Width of the third band of the optical superlattice 6 cos 2x − 10 cos 4x

An atom on the infinite line has H = −d²/dx² + V with V = 6 cos 2x − 10 cos 4x, of period π, in recoil units. Bound the width of band 3, counting the lowest as 1.

Bounds are rounded outwards (lower ones down, upper ones up). Percentages, and bounds on the width for this V, come from the printed numbers.

V is even, so by Floquet theory gap n lies between the levels aₙ and bₙ that grow out of cos nx and sin nx. Band 3 runs from max(a₂, b₂) to min(a₃, b₃), and bounding all four as below shows that these are b₂ and a₃. Adding the amplitudes gives V ≥ v = −16.

b₂ is the lowest level among sin 2x, sin 4x, sin 6x, …, where
V sin 2x = 5 sin 2x + 3 sin 4x − 5 sin 6x
V sin 4x = 3 sin 2x + 3 sin 6x − 5 sin 8x
V sin 6x = −5 sin 2x + 3 sin 4x + 3 sin 8x − 5 sin 10x
V sin 8x = −5 sin 4x + 3 sin 6x + 3 sin 10x − 5 sin 12x
Twice the mean of f(H − E)g, for f and g up to sin 8x, is the matrix

  [9 − E, 3, −5, 0]
  [3, 16 − E, 3, −5]
  [−5, 3, 36 − E, 3]
  [0, −5, 3, 64 − E]

At E = 6.661 its pivots in Gaussian elimination (exact in sign) are 2.34, 5.49, 2.51 and −0.450. As one is negative, min–max gives b₂ < 6.661. On the omitted waves H − E ≥ q² + v − E, where q ≥ 10 is the wave number. So the Schur complement is at least the matrix minus Σ uuᵀ/(q² + v − E), with u each wave's column of couplings. For the lower bound take E = 6.643:

omitted | u | denominator
sin 10x | (0, 0, −5, 3) | 100 − 16 − 6.643 = 77.357
sin 12x | (0, 0, 0, −5) | 144 − 16 − 6.643 = 121.357

The entries that change are
(3, 3): 29.357 − 25/77.357 ≈ 29.03382
(3, 4): 3 + 15/77.357 ≈ 3.19391
(4, 4): 57.357 − 9/77.357 − 25/121.357 ≈ 57.03465

The pivots become 2.36, 5.54, 2.60 and 0.253. As none is negative, b₂ ≥ 6.643.

a₃ is the second level among cos x, cos 3x, cos 5x, …, where
V cos x = 3 cos x − 2 cos 3x − 5 cos 5x
V cos 3x = −2 cos x + 3 cos 5x − 5 cos 7x
V cos 5x = −5 cos x + 3 cos 3x + 3 cos 7x − 5 cos 9x
V cos 7x = −5 cos 3x + 3 cos 5x + 3 cos 9x − 5 cos 11x
Up to cos 7x the matrix is

  [4 − E, −2, −5, 0]
  [−2, 9 − E, 3, −5]
  [−5, 3, 25 − E, 3]
  [0, −5, 3, 49 − E]

At E = 7.908 its pivots are −3.91, 2.12, 8.88 and −0.0457. As two are negative, a₃ < 7.908. For the lower bound take E = 7.856:

omitted | u | denominator
cos 9x | (0, 0, −5, 3) | 81 − 16 − 7.856 = 57.144
cos 11x | (0, 0, 0, −5) | 121 − 16 − 7.856 = 97.144

The entries that change are
(3, 3): 17.144 − 25/57.144 ≈ 16.7065
(3, 4): 3 + 15/57.144 ≈ 3.2625
(4, 4): 41.144 − 9/57.144 − 25/97.144 ≈ 40.7292

The pivots become −3.86, 2.18, 8.85 and 0.0313. As only one is negative, a₃ ≥ 7.856.

So 1.195 ≤ a₃ − b₂ ≤ 1.265. With other numbers of waves in each sector:

waves | b₂ | a₃ | uncertainty/width | time
2 | [5.5, 7.9] | [5.9, 9.8] | 516% | 2 ms
3 | [6.60, 6.77] | [7.4, 8.7] | 120% | 2 ms
4 | [6.643, 6.661] | [7.856, 7.908] | 5.7% | 2 ms
5 | [6.64615, 6.64672] | [7.8657, 7.8716] | 0.53% | 2 ms
6 | [6.646212, 6.646239] | [7.86652, 7.86666] | 0.014% | 2 ms
7 | [6.64621469, 6.64621518] | [7.8665361, 7.8665425] | 0.00056% | 2 ms

The width therefore lies in [1.22032092, 1.22032781], about 24% of the free value 9 − 4. Against a₃ ≈ 7.86654, the upper bound from four waves, 7.90720, is 0.04066 too high and the lower one, 7.85657, is 0.00997 too low. Using the smallest denominator throughout would leave it 0.01330 too low. Aronszajn's projection of V − v on the same waves leaves it 0.00685 too low.

A band's Wannier function is centred on x = 0 if its two edges have the same parity, and on π/2 otherwise (Kohn, Zak). Certified with up to 24 waves, and rounded outwards:

band | bottom | top | centre
1 | a₀ ≥ −7.4227 | b₁ ≤ −7.4182 | π/2
2 | a₁ ≥ 2.5735 | a₂ ≤ 2.8781 | 0
3 | b₂ ≥ 6.6462 | a₃ ≤ 7.8666 | π/2
4 | b₃ ≥ 12.6389 | b₄ ≤ 16.5746 | 0
5 | a₄ ≥ 17.8810 | b₅ ≤ 25.3328 | π/2

Changing one amplitude:

amplitude of cos 4x | width of band 3
10 | [1.03, 1.04]
0 | [3.17, 3.18]
−5 | [3.15, 3.16]
−10 | [1.22, 1.23]
−20 | [0.239, 0.240]
−30 | [0.0514, 0.0515]